Ising model on the simple cubic lattice, with J₁, J₂, J₃, J₄ and J₅

The infinite simple cubic lattice consists of the integer points (x, y, z), with metric R² = x² + y² + z². Each site has a spin σ = ±1, and H = Σ J σᵢσⱼ, counting each pair once, with couplings labelled by symmetry class.

class | R² | example | pairs per site
1 | 1 | (0,0,0) to (1,0,0) | 3
2 | 2 | (0,0,0) to (1,1,0) | 6
3 | 3 | (0,0,0) to (1,1,1) | 4
4 | 4 | (0,0,0) to (2,0,0) | 3
5 | 5 | (0,0,0) to (2,1,0) | 12

Bound the ground-state energy per site, E₀, for (J₁, J₂, J₃, J₄, J₅) = (−20, −14, −4, 11, 8), (−5, −1, −3, 3, 1), (3, −1, 1, −1, −1) and (−20, 13, −5, 5, 9).

With spatial averages C = ⟨σᵢσⱼ⟩, the energy per site is E = 3J₁C₁ + 6J₂C₂ + 4J₃C₃ + 3J₄C₄ + 12J₅C₅. An inequality that holds in every state of a small cluster can be averaged over all the cluster's symmetry images. That makes it a linear constraint on these moments in any configuration, periodic or not. Below, a, b, c, … are the values on a cluster's sites, in order, and brackets give the classes of their pairs. Each step adds a constraint that the last optimum violates, and minimizes E again. The steps were picked from a wider search, with the final certificate known.

For (−20, −14, −4, 11, 8), E = −60C₁ − 84C₂ − 16C₃ + 33C₄ + 96C₅. Term by term, E ≥ −289 at the moments (C₁, C₂, C₃, C₄, C₅) = (1, 1, 1, −1, −1).
On the triangle a (0,0,0), b (1,0,0), c (2,1,0) [ab in class 1; bc in 2; ac in 5], ⟨(a−b+c)²⟩ = 3 − 2C₁ − 2C₂ + 2C₅ ≥ 1, as the sum is odd, so L₁ = 1 − C₁ − C₂ + C₅ ≥ 0. It was −2 at the last optimum; now linear programming gives E ≥ −169 at (−1, 1, 1, −1, −1).
On the triangle a (0,0,0), b (2,0,0), c (1,2,0) [ab in 4; ac, bc in 5], (a+b+c)² ≥ 1 gives L₂ = 1 + C₄ + 2C₅ ≥ 0. It was −2; now E ≥ −133 at (0, 1, 1, −1, 0).
On (0,0,0), (2,0,0), (1,1,0) [ac, bc in 2; ab in 4], (a+b−c)² ≥ 1 gives L₃ = 1 − 2C₂ + C₄ ≥ 0. It was −2; now E ≥ −109 at (1, 0, 1, −1, 0).
On (0,0,0), (1,0,0), (2,0,0) [ab, bc in 1; ac in 4], (a−b+c)² ≥ 1 gives L₄ = 1 − 2C₁ + C₄ ≥ 0. It was −2; now E ≥ −107 at (1/3, 1/3, 1, −1/3, −1/3).
On (0,0,0), (2,1,0), (1,0,1) [ac in 2; bc in 3; ab in 5], (a+b−c)² ≥ 1 gives L₅ = 1 − C₂ − C₃ + C₅ ≥ 0. It was −2/3; now E ≥ −289/3 at (1/3, 1/3, 1/3, −1/3, −1/3).
On a (1,0,−1), b (0,−1,0), c (2,0,0), d (0,1,0), e (1,0,1) [ac, ce in 2; ab, ad, be, de in 3; ae, bd in 4; bc, cd in 5], ⟨(b+c+d−a−e)²⟩ = 5 − 4C₂ − 8C₃ + 4C₄ + 4C₅ ≥ 1, so L₆ = 1 − C₂ − 2C₃ + C₄ + C₅ ≥ 0. It was −2/3; now E ≥ −91 at (1/3, 1/3, 0, −1/3, −1/3).
The certificate is E + 91 = 58L₁ + 15L₂ + 9L₃ + L₄ + 8L₆, in which no term is negative. From above, a search of periodic cells suggests σ = −1 only where x + y − z ≡ 0, 1, 2 mod 6 (6-site cell). Per cell 6 of 18, 12 of 36, 12 of 24, 12 of 18 and 48 of 72 pairs are antiparallel, which matches the optimum, so E₀ = −91.
Relative to the ordering energy (a uniformly random configuration’s energy minus this one’s), 91, the gap went 218%, 86%, 46%, 20%, 18%, 5.9%, 0, and dropping one constraint reopens it to 110% (L₁), 33% (L₂), 20% (L₃), 2.2% (L₄) or 5.9% (L₆). For general couplings the multipliers are 4J₅ − J₁ − 2J₂ − 2J₄ on L₁, (J₁ + 2J₂ + 2J₃ + 2J₄ + 8J₅)/2 on L₂, (J₁ − 4J₂ + 2J₃ + 2J₄ − 4J₅)/2 on L₃, J₂ + J₄ − J₁ − 2J₅ on L₄ and −2J₃ on L₆. Varying J₃ alone, the proof holds for −13 ≤ J₃ ≤ 0.

For (−5, −1, −3, 3, 1), E = −15C₁ − 6C₂ − 12C₃ + 9C₄ + 12C₅. With L₁ to L₆, E ≥ −24 at (1, −1, 1, 1, −1).
On a (0,0,0), b (1,0,0), c (0,1,0), d (1,1,0), e (0,0,1), f (1,0,1), g (0,1,1) [ab, ac, ae, bd, bf, cd, cg, ef, eg in 1; ad, af, ag, bc, be, ce, df, dg, fg in 2; bg, cf, de in 3], ⟨(a−b−c+d−e+f+g)²⟩ = 7 − 18C₁ + 18C₂ − 6C₃ ≥ 1, so L₇ = 1 − 3C₁ + 3C₂ − C₃ ≥ 0. It was −6; now E ≥ −108/7 at (3/7, 1/7, 1/7, −1/7, −3/7).
On a (0,−1,−1), b (1,0,−1), c (−1,0,0), d (0,0,0), e (1,0,0), f (2,0,0), g (0,1,0), k (1,1,0), l (0,−1,1), m (1,0,1), add these lines, whose means follow the arrows:
  −(cd + ef) − 2gk → −4C₁
  bk + km − (ab + bf + eg + fk + fm + lm) − 2cg → −6C₂
  −(ac + ae + cl + el) − 2(bg + gm) → −8C₃
  2al + bm − df → 2C₄
  3(ag + fg + gl) + bc + ck + cm → 12C₅
  2(af + fl) − (ak + am + bl + kl) → 0, in a further class 6, with R² = 6
Over 2¹⁰ states the least sum is −8, so L₈ = 4 − 2C₁ − 3C₂ − 4C₃ + C₄ + 6C₅ ≥ 0. It was −4/7; now E ≥ −44/3 at (5/9, 1/3, 1/3, 1/9, −1/9).
The certificate is E + 44/3 = L₁ + (14/3)L₄ + 3L₆ + (2/3)L₇ + (4/3)L₈. Take σ = −1 only where y − z ≡ 0, 1, 2 mod 6 (6-site cell). Per cell 4 of 18, 12 of 36, 8 of 24, 8 of 18 and 40 of 72 pairs are antiparallel, which matches the optimum, so E₀ = −44/3.
Relative to the ordering energy, 44/3, the gap went 64%, 5.2%, 0, and dropping one constraint reopens it to 1.5% (L₁), 18% (L₄), 30% (L₆), 16% (L₇) or 5.2% (L₈). The simpler choice of σ = +1 everywhere has moments (1, 1, 1, 1, 1), so the certificate's nonzero term is L₈ = 2, and it lies (4/3)·2 = 8/3 above the lower bound.

For (3, −1, 1, −1, −1), E = 9C₁ − 6C₂ + 4C₃ − 3C₄ − 12C₅. With L₁ to L₈, E ≥ −34 at (−1, 1, −1, 1, 1).
On the sites of L₁, (a+b−c)² ≥ 1 gives L₉ = 1 + C₁ − C₂ − C₅ ≥ 0. It was −2; now E ≥ −22 at (−1, −1, −1, 1, 1).
On (0,0,0), (2,0,0), (0,1,0) [ac in 1; ab in 4; bc in 5], (a−b+c)² ≥ 1 gives L₁₀ = 1 + C₁ − C₄ − C₅ ≥ 0. It was −2; now E ≥ −16 at (−1, −1, −1, −1, 1).
On the sites of L₄, (a+b+c)² ≥ 1 gives L₁₁ = 1 + 2C₁ + C₄ ≥ 0. It was −2, but (−1/3, −1/3, −1, −1/3, 1) still reaches −16.
On the sites of L₅, (b+c−a)² ≥ 1 gives L₁₂ = 1 − C₂ + C₃ − C₅ ≥ 0. It was −2/3; now E ≥ −40/3 at (−1/3, −1/3, −1/3, −1/3, 1).
On the sites of L₂, (a+b−c)² ≥ 1 gives L₁₃ = 1 + C₄ − 2C₅ ≥ 0. It was −4/3; now E ≥ −25/2 at (−1/2, 0, −1/2, 0, 1/2).
On a (0,0,0), b (2,0,0), c (0,1,0), d (1,1,0), e (0,0,1) [ac, ae, cd in 1; ad, bd, ce in 2; de in 3; ab in 4; bc, be in 5], ⟨(a−b+c+d+e)²⟩ = 5 + 6C₁ + 2C₂ + 2C₃ − 2C₄ − 4C₅ ≥ 1, so L₁₄ = 2 + 3C₁ + C₂ + C₃ − C₄ − 2C₅ ≥ 0. It was −1; now E ≥ −58/5 at (−1/5, 1/5, −1/5, 1/5, 3/5).
On a (0,0,0), b (1,0,0), c (1,1,0), d (2,1,0), e (1,0,1), f (2,0,1), g (0,1,1) [ab, bc, be, cd, ef in 1; ac, ae, ag, bd, bf, ce, cg, df, eg in 2; bg, cf, de in 3; ad, af, dg, fg in 5], ⟨(c+d+e+f−a−b−g)²⟩ = 7 + 2C₁ − 6C₂ + 6C₃ − 8C₅ ≥ 1, so L₁₅ = 3 + C₁ − 3C₂ + 3C₃ − 4C₅ ≥ 0. It was −4/5; now E ≥ −75/7 at (−2/7, 1/7, 0, 1/7, 4/7).
On a (0,0,−1), b (1,0,−1), c (0,−1,0), d (1,−1,0), e (0,0,0), f (1,0,0), g (2,0,0), k (0,1,0), l (1,1,0), m (0,0,1), o (1,0,1), add:
  16fg + 6(ae + ce + ek + em) + 2(ab + cd + kl + mo) − 8ef → 40C₁
  2(ac + ak + cm + km) − 2(bg + dg + gl + go) − 6(af + cf + fk + fm) → −24C₂
  ad + al + bc + bk + co + dm + ko + lm → 8C₃
  −16eg → −16C₄
  −2(ao + bm + cl + dk) − 10(ag + cg + gk + gm) → −48C₅
Over 2¹¹ states the least sum is −40, so L₁₆ = 5 + 5C₁ − 3C₂ + C₃ − 2C₄ − 6C₅ ≥ 0. It was −4/7; now E ≥ −10 at (−1, 1, −1, 1, −1).
The certificate is E + 10 = (1/2)L₉ + (1/2)L₁₄ + (3/4)L₁₅ + (5/4)L₁₆. Take σ = −1 only where x + y + z ≡ 0 mod 2 (2-site cell, rock-salt order). Per cell 6 of 6, 0 of 12, 8 of 8, 0 of 6 and 24 of 24 pairs are antiparallel, which matches the optimum, so E₀ = −10.
Relative to the ordering energy, 10, the gap went 240%, 120%, 60%, 60%, 33%, 25%, 16%, 7.1%, 0, and dropping one constraint reopens it to 5.0% (L₁₄), 6.0% (L₁₅) or 7.1% (L₁₆). Dropping just L₉ costs nothing. The simpler choice of σ = +1 everywhere has moments (1, 1, 1, 1, 1), so the certificate's nonzero term is L₁₄ = 4, and it lies (1/2)·4 = 2 above the lower bound.

For (−20, 13, −5, 5, 9), E = −60C₁ + 78C₂ − 20C₃ + 15C₄ + 108C₅. With L₁ to L₁₆, E ≥ −131 at (−1/3, −1, −1, 1, −1).
On a (−1,−1,0), b (1,−1,0), c (−1,0,0), d (0,0,0), e (1,0,0), f (0,1,0), g (0,1,1), k (0,0,2), add:
  ac + be − (cd + de) − 2(df + fg) → −4C₁
  2(cf + ef) + dg − (ad + bd + gk) → 2C₂
  −(cg + eg) → −2C₃
  ab + ce − dk → C₄
  2(af + bf + fk) + ae + bc + ck + ek → 10C₅
  ak + bk − (ag + bg) → 0, in class 6
Over 2⁸ states the least sum is −5, so L₁₇ = 5 − 4C₁ + 2C₂ − 2C₃ + C₄ + 10C₅ ≥ 0. It was −8/3; now E ≥ −105 at (−1/3, −1, −1, 1/3, −2/3).
On a (0,0,−2), b (0,0,−1), c (0,−2,0), d (0,−1,0), e (−2,0,0), f (−1,0,0), g (0,0,0), k (1,0,0), l (2,0,0), m (0,1,0), o (0,2,0), p (0,0,1), r (0,0,2), add:
  2(ab + cd + ef + kl + mo + pr) − 6(bg + dg + fg + gk + gm + gp) → −24C₁
  6(bd + bf + bk + bm + df + dk + dp + fm + fp + km + kp + mp) → 72C₂
  8(bp + dm + fk) − 2(ag + cg + eg + gl + go + gr) → 12C₄
  3(ad + af + ak + am + bc + be + bl + bo + cf + ck + cp + de + dl + dr + em + ep + fo + fr + ko + kr + lm + lp + mr + op) → 72C₅
Over 2¹³ states the least sum is −36, so L₁₈ = 3 − 2C₁ + 6C₂ + C₄ + 6C₅ ≥ 0. It was −6; now E ≥ −673/11 at (13/55, −2/55, 2/11, −19/55, −18/55).
On a (0,0,−1), b (1,0,−1), c (0,−1,0), d (1,−1,0), e (−1,0,0), f (0,0,0), g (2,0,0), k (0,1,0), l (1,1,0), m (0,0,1), o (1,0,1), add:
  −(ab + cd + kl + mo) − 2(af + cf + fk + fm) → −12C₁
  2(ac + ak + cm + km) + bd + bf + bl + df + do + fl + fo + lo − (bg + dg + gl + go) → 12C₂
  −(ad + al + bc + bk + co + dm + ko + lm) → −8C₃
  2(am + ck) + bo + dl − 2fg → 4C₄
  2(ag + cg + gk + gm) + be + de + el + eo − (ao + bm + cl + dk) → 8C₅
Over 2¹¹ states the least sum is −8, so L₁₉ = 2 − 3C₁ + 3C₂ − 2C₃ + C₄ + 2C₅ ≥ 0. It was −2/11; now E ≥ −61 at (1/3, 0, 0, −1/3, −1/3).
The certificate is E + 61 = (1/2)L₂ + 6L₇ + 6L₁₇ + (15/2)L₁₈ + L₁₉. Take σ = −1 only where y − z ≡ 0, 1 mod 4 (4-site cell). Per cell 4 of 12, 12 of 24, 8 of 16, 8 of 12 and 32 of 48 pairs are antiparallel, which matches the optimum, so E₀ = −61.
Relative to the ordering energy, 61, the gap went 115%, 72%, 0.30%, 0, and dropping one constraint reopens it to 15% (L₇), 14% (L₁₇), 72% (L₁₈) or 0.30% (L₁₉). Dropping just L₂ costs nothing. As C₅ = −1/3 − (7/60)L₂ − (2/15)L₇ + (1/10)L₁₇ + (1/20)L₁₈ − (1/30)L₁₉, any configuration within ε of E₀ has −1/3 − (7/30)ε ≤ C₅ ≤ −1/3 + (1/60)ε.

The searches whose results were kept took 2 s.